Charge transfer with seven strictly correlated electrons on 9 sites of a Lieb lattice

A finite lattice model has seven electrons, at most two per site. The sites are A (0,0), B (0,1), C (1,1), D (2,1), E (3,1), F (2,2), G (0,3), H (1,3), J (0,4):

  A
  B C D E
      F
  G H
  J

The Coulomb pair energy 36/r is rounded to w = 36, 25, 18, 16, 13, 12, 11, 10, 9, 8 at squared distances r² = 1, 2, 4, 5, 8, 9, 10, 13, 16, 18. A pair on one site has w = 110. For 0 ≤ x ≤ 1 the mean occupations are ρ = A 0.1 + x, B 0.9, C 1.5 − x, D 0.9, E 0.5, F 1.4 − x, G 0.8, H 0.9, J x. A plan is a mixture of configurations (lists of occupied sites) with these means, and V(x) is the least mean repulsion of any plan.

The pair energies are
    A   B   C   D   E   F   G   H   J
A 110  36  25  16  11  13  12  11   9
B     110  36  18  12  16  18  16  12
C         110  36  18  25  16  18  11
D             110  36  36  13  16  10
E                 110  25  10  13   8
F                     110  16  25  13
G                         110  36  36
H                             110  25
J                                 110

Lower bounds. For a potential u on the sites, let c be the least of repulsion minus summed u over the 2304 configurations. Averaging over a plan gives V(x) ≥ c + Σ u_i ρ_i(x), a line of slope u_A + u_J − u_C − u_F. Each u below is optimal at the stated x, and a configuration that attains c is in brackets.
1. At x = 0, u = (32, 70, 167, 107, 40, 154, 33, 55, 0) has c = 568 − 739 = −171 (ABCDFFH) and Σuρ = 724.5 − 289x, so V ≥ 553.5 − 289x.
2. At x = 1, u = (87, 40, 52, 44, 0, 29, 33, 33, 3) has c = 473 − 339 = 134 (AACDGHJ) and Σuρ = 259 + 9x, so V ≥ 393 + 9x.
3. Lines 1 and 2 cross at x ≈ 0.54, where u = (6, 36, 56, 53, 7, 41, 31, 34, 0) has c = 454 − 257 = 197 (ABCDFGH) and Σuρ = 281 − 91x, so V ≥ 478 − 91x.
4. Lines 1 and 3 cross at x ≈ 0.38, where u = (6, 42, 132, 65, 7, 114, 31, 34, 0) has c = 454 − 424 = 30 (ABCDFGH) and Σuρ = 513.4 − 240x, so V ≥ 543.4 − 240x.
5. Lines 2 and 3 cross at x = 0.85, where u = (12, 40, 53, 45, 0, 30, 33, 33, 3) has c = 423 − 216 = 207 (ABCDEGH) and Σuρ = 255.3 − 68x, so V ≥ 462.3 − 68x.
6. Lines 1 and 4 cross at x ≈ 0.21, where u = (18, 54, 144, 77, 19, 133, 31, 41, 0) has c = 454 − 498 = −44 (ABCDFGH) and Σuρ = 593.1 − 259x, so V ≥ 549.1 − 259x.
7. Lines 3 and 4 cross at x ≈ 0.44, where u = (6, 36, 114, 53, 7, 41, 31, 34, 0) has c = 454 − 315 = 139 (ABCDFGH) and Σuρ = 368 − 149x, so V ≥ 507 − 149x.
8. Lines 3 and 5 cross at x ≈ 0.68, where u = (8, 36, 51, 48, 2, 34, 31, 31, 0) has c = 454 − 239 = 215 (ABCDFGH) and Σuρ = 254.2 − 77x, so V ≥ 469.2 − 77x.
9. Lines 1 and 6 cross at x ≈ 0.15, where u = (32, 70, 160, 95, 33, 147, 33, 53, 0) has c = 548 − 684 = −136 (ABCDFFG) and Σuρ = 688.1 − 275x, so V ≥ 552.1 − 275x.
10. Lines 3 and 8 cross at x ≈ 0.63, where u = (6, 36, 53, 50, 4, 38, 31, 31, 0) has c = 454 − 245 = 209 (ABCDFGH) and Σuρ = 265.4 − 85x, so V ≥ 474.4 − 85x.
11. Lines 5 and 8 cross at x ≈ 0.77, where u = (9, 37, 50, 47, 2, 32, 30, 30, 0) has c = 423 − 205 = 218 (ABCDEGH) and Σuρ = 248.3 − 73x, so V ≥ 466.3 − 73x.
12. Lines 6 and 9 cross at x ≈ 0.19, where u = (30, 66, 156, 91, 31, 145, 31, 51, 0) has c = 548 − 664 = −116 (ABCDFFG) and Σuρ = 667.5 − 271x, so V ≥ 551.5 − 271x.
13. Lines 8 and 11 cross at x ≈ 0.73, where u = (9, 37, 51, 48, 2, 33, 31, 31, 0) has c = 423 − 209 = 214 (ABCDEGH) and Σuρ = 253.8 − 75x, so V ≥ 467.8 − 75x.

Upper bounds. At both ends, and wherever the highest line changes, a plan attains it:
x = 0: 0.3 BCDFFGH + 0.2 BCCDEFH + 0.2 BCDEFGH + 0.1 ACCDFGH + 0.1 BCCDFGH + 0.1 BCCEFFG costs 0.3·569 + 0.2·589 + 0.2·455 + 0.1·544 + 0.1·582 + 0.1·614 = 553.5.
Lines 1 and 9, x = 1.4/14 = 0.1: 0.4 BCDEFGH + 0.1 ABCDFFH + 0.1 ACCDFGH + 0.1 BCCDFGH + 0.1 BCCDFHJ + 0.1 BCCEFFG + 0.1 BCDFFGH costs 0.4·455 + 0.1·568 + 0.1·544 + 0.1·582 + 0.1·549 + 0.1·614 + 0.1·569 = 524.6.
Lines 9 and 12, x = 0.6/4 = 0.15: 0.4 BCDEFGH + 0.15 BCCDFHJ + 0.1 ABCDFGH + 0.1 ACCDFGH + 0.1 BCCEFFG + 0.1 BCDFFGH + 0.05 ABCDFFH costs 0.4·455 + 0.15·549 + 0.1·454 + 0.1·544 + 0.1·614 + 0.1·569 + 0.05·568 = 510.85.
Lines 12 and 6, x = 2.4/12 = 0.2: 0.4 BCDEFGH + 0.2 ABCDFGH + 0.1 ACCDFGH + 0.1 BCCDFHJ + 0.1 BCCEFFG + 0.1 BCDFFHJ costs 0.4·455 + 0.2·454 + 0.1·544 + 0.1·549 + 0.1·614 + 0.1·538 = 497.3.
Lines 6 and 4, x = 5.7/19 = 0.3: 0.4 BCDEFGH + 0.2 ABCDFGH + 0.1 ABCDFHJ + 0.1 ACCDFGH + 0.1 BCCEFHJ + 0.1 BCDFFGJ costs 0.4·455 + 0.2·454 + 0.1·423 + 0.1·544 + 0.1·491 + 0.1·528 = 471.4.
Lines 4 and 7, x = 36.4/91 = 0.4: 0.3 BCDEFGH + 0.2 ABCDFGH + 0.2 ABCDFHJ + 0.1 ACCEFGH + 0.1 BCDEFGJ + 0.1 BCDFGHJ costs 0.3·455 + 0.2·454 + 0.2·423 + 0.1·486 + 0.1·421 + 0.1·448 = 447.4.
Lines 7 and 3, x = 29/58 = 0.5: 0.2 ABCDFGH + 0.2 ABCDFHJ + 0.2 BCDEFGH + 0.1 ABCEFGH + 0.1 ACDFGHJ + 0.1 BCDEFGJ + 0.1 BCDEGHJ costs 0.2·454 + 0.2·423 + 0.2·455 + 0.1·408 + 0.1·418 + 0.1·421 + 0.1·414 = 432.5.
Lines 3 and 10, x = 3.6/6 = 0.6: 0.2 ABCDFGH + 0.2 ABCDFHJ + 0.2 BCDEGHJ + 0.1 ABCEFGH + 0.1 ABDEFGH + 0.1 ACDFGHJ + 0.1 BCDEFGJ costs 0.2·454 + 0.2·423 + 0.2·414 + 0.1·408 + 0.1·405 + 0.1·418 + 0.1·421 = 423.4.
Lines 10 and 8, x = 5.2/8 = 0.65: 0.25 BCDEGHJ + 0.2 ABCDFHJ + 0.15 ABDEFGH + 0.1 ABCDFGH + 0.1 ABCDFGJ + 0.1 ABCEFGH + 0.1 ACDFGHJ costs 0.25·414 + 0.2·423 + 0.15·405 + 0.1·454 + 0.1·423 + 0.1·408 + 0.1·418 = 419.15.
Lines 8 and 13, x = 1.4/2 = 0.7: 0.2 ABCDFHJ + 0.2 BCDEGHJ + 0.1 ABCDFGH + 0.1 ABCDFGJ + 0.1 ABCEFGH + 0.1 ABDEFGH + 0.1 ABDFGHJ + 0.1 ACDEGHJ costs 0.2·423 + 0.2·414 + 0.1·454 + 0.1·423 + 0.1·408 + 0.1·405 + 0.1·403 + 0.1·386 = 415.3.
Lines 13 and 11, x = 1.5/2 = 0.75: 0.2 ABCDFHJ + 0.2 ABDFGHJ + 0.15 BCDEGHJ + 0.1 ABCDEGH + 0.1 ABCDFGJ + 0.1 ABCEFGH + 0.1 ACDEGHJ + 0.05 ABDEFGH costs 0.2·423 + 0.2·403 + 0.15·414 + 0.1·423 + 0.1·423 + 0.1·408 + 0.1·386 + 0.05·405 = 411.55.
Lines 11 and 5, x = 4/5 = 0.8: 0.3 ABDFGHJ + 0.1 ABCDEGH + 0.1 ABCDEHJ + 0.1 ABCDFGJ + 0.1 ABCDFHJ + 0.1 ABCEFGH + 0.1 ACDEGHJ + 0.1 BCDEGHJ costs 0.3·403 + 0.1·423 + 0.1·393 + 0.1·423 + 0.1·423 + 0.1·408 + 0.1·386 + 0.1·414 = 407.9.
Lines 5 and 2, x = 69.3/77 = 0.9: 0.4 ABDFGHJ + 0.2 ABCDEHJ + 0.1 ABCDEGH + 0.1 ABCDGHJ + 0.1 ABCEFGJ + 0.1 ACDEGHJ costs 0.4·403 + 0.2·393 + 0.1·423 + 0.1·426 + 0.1·378 + 0.1·386 = 401.1.
x = 1: 0.3 ABDFGHJ + 0.2 ABCDEHJ + 0.2 ABDEGHJ + 0.1 AACDGHJ + 0.1 ABCDGHJ + 0.1 ABCEFGJ costs 0.3·403 + 0.2·393 + 0.2·374 + 0.1·473 + 0.1·426 + 0.1·378 = 402.
Mixing neighbouring plans attains it in between, so V is exact throughout. Its greatest sag below its end-to-end chord is 45.5, and relative to that the largest gap was 68% with 2 lines, 19% with 3, 8.5% with 4, 7.8% with 5 or 6, 1.7% with 7, 1.4% with 8, 0.38% with 9, 0.37% with 10, 0.33% with 11 and 0.11% with 12.

At a kink two potentials are optimal, so their difference stops a combination of counts n from fluctuating:
x | slope | in every optimal plan
0.1 | −289 → −275 | 12n(D) + 7n(CEF) + 2n(H) = 35, and also n(ABGJ) = 2
0.15 | −275 → −271 | n(J) − n(BCD) = −3
0.2 | −271 → −259 | 6n(GJ) + n(H) − n(D) = 6, and also n(GJ) = 1
0.3 | −259 → −240 | 12n(GJ) + 5n(H) − 7n(F) = 10, and also n(FH) = 2
0.4 | −240 → −149 | 73n(F) + 18n(C) + 12n(D) + 6n(B) = 109, and also n(F) = 1
0.5 | −149 → −91 | n(C) = 1
0.6 | −91 → −85 | n(ABGJ) = 3
0.65 | −85 → −77 | n(A) − n(CDE) − 2n(F) = −3, and also n(CDEF) = 3
0.7 | −77 → −75 | n(AB) − n(F) = 1
0.75 | −75 → −73 | n(ABEJ) = 3
0.8 | −73 → −68 | n(DEF) = 2
0.9 | −68 → 9 | 75n(A) − n(CDF) = 73
For any bias b between −240 and −149, V(x) − bx is least at x = 0.4.